A particle in a wavy disc with the harmonics 3 and 5

A hard wall follows (ρ cos t, ρ sin t), with ρ = 1 + 0.05 cos 3t + 0.05 cos 5t. Bound the lowest eigenvalue λ of the continuum −∇² inside.

Bounds, including those on the sums u and v, are rounded outwards (lower ones down, upper ones up). Percentages come from the printed bounds.

The area is 1.0025π, so Faber–Krahn gives λ ≥ 5.768. In polar coordinates, these two sums solve −∇²ψ = k²ψ exactly, for k = 2.4 and 2.47:

u = J₀(2.4r) + 0.31 J₃(2.4r) cos 3θ − 0.01 J₄(2.4r) cos 4θ + 3.8 J₅(2.4r) cos 5θ
v = J₀(2.47r) − 0.05 J₂(2.47r) cos 2θ + 0.29 J₃(2.47r) cos 3θ + 3.3 J₅(2.47r) cos 5θ

Along the part of the wall that symmetry doesn't repeat, with each term rounded to three decimals and left out if that gives zero:

t | r | u on the wall | v on the wall
0° | 1.100 | −0.115 + 0.075 − 0.001 + 0.094 = 0.053 | −0.150 − 0.024 + 0.075 + 0.093 = −0.006
15° | 1.048 | −0.056 + 0.048 + 0.020 = 0.012 | −0.092 − 0.020 + 0.048 + 0.019 = −0.045
30° | 0.957 | 0.058 − 0.044 = 0.014 | 0.022 − 0.011 − 0.043 = −0.032
45° | 0.929 | 0.094 − 0.037 − 0.031 = 0.026 | 0.058 − 0.037 − 0.031 = −0.010
60° | 0.975 | 0.034 − 0.058 + 0.028 = 0.004 | −0.002 + 0.011 − 0.058 + 0.027 = −0.022
75° | 1.013 | −0.014 − 0.045 + 0.063 = 0.004 | −0.049 + 0.019 − 0.044 + 0.062 = −0.012
90° | 1.000 | 0.003 − 0.001 = 0.002 | −0.033 + 0.022 = −0.011
105° | 0.987 | 0.019 + 0.042 − 0.056 = 0.005 | −0.017 + 0.019 + 0.042 − 0.056 = −0.012
120° | 1.025 | −0.028 + 0.065 − 0.034 = 0.003 | −0.064 + 0.011 + 0.065 − 0.034 = −0.022
135° | 1.071 | −0.082 + 0.050 + 0.001 + 0.059 = 0.028 | −0.118 + 0.050 + 0.058 = −0.010
150° | 1.043 | −0.050 + 0.065 = 0.015 | −0.086 − 0.011 + 0.064 = −0.033
165° | 0.952 | 0.064 − 0.039 − 0.013 = 0.012 | 0.028 − 0.018 − 0.039 − 0.013 = −0.042
180° | 0.900 | 0.133 − 0.048 − 0.038 = 0.047 | 0.098 − 0.020 − 0.048 − 0.038 = −0.008

A fine grid with a bound on the second derivative proves u ≥ 0.0013 and v ≤ −0.0059 on the whole wall. As v(0) = 1, a nodal domain of v lies inside, so λ ≤ 2.47² = 6.1009. If u were negative somewhere inside, that nodal domain would have the level 2.4², and so by Faber–Krahn an area of at least 1.004π. The area 1.0025π is too small. So u is positive, and by Barta λ ≥ 2.4² = 5.76, which falls short of the first bound. Linear programs for the coefficients, which must leave a margin for the gaps in the grid, give:

highest order | lower | upper | gap/upper | time
0 | 4.77 | 7.14 | 33% | 0.2 s
1 | 4.91 | 6.90 | 29% | 0.3 s
2 | 5.13 | 6.61 | 22% | 0.4 s
4 | 5.27 | 6.46 | 18% | 0.5 s
7 | 5.77 | 6.02 | 4.2% | 0.7 s
11 | 5.862 | 5.927 | 1.1% | 1.0 s
17 | 5.885 | 5.904 | 0.32% | 1.5 s

The best lower bound, 5.885, beats Faber–Krahn by 2.0%.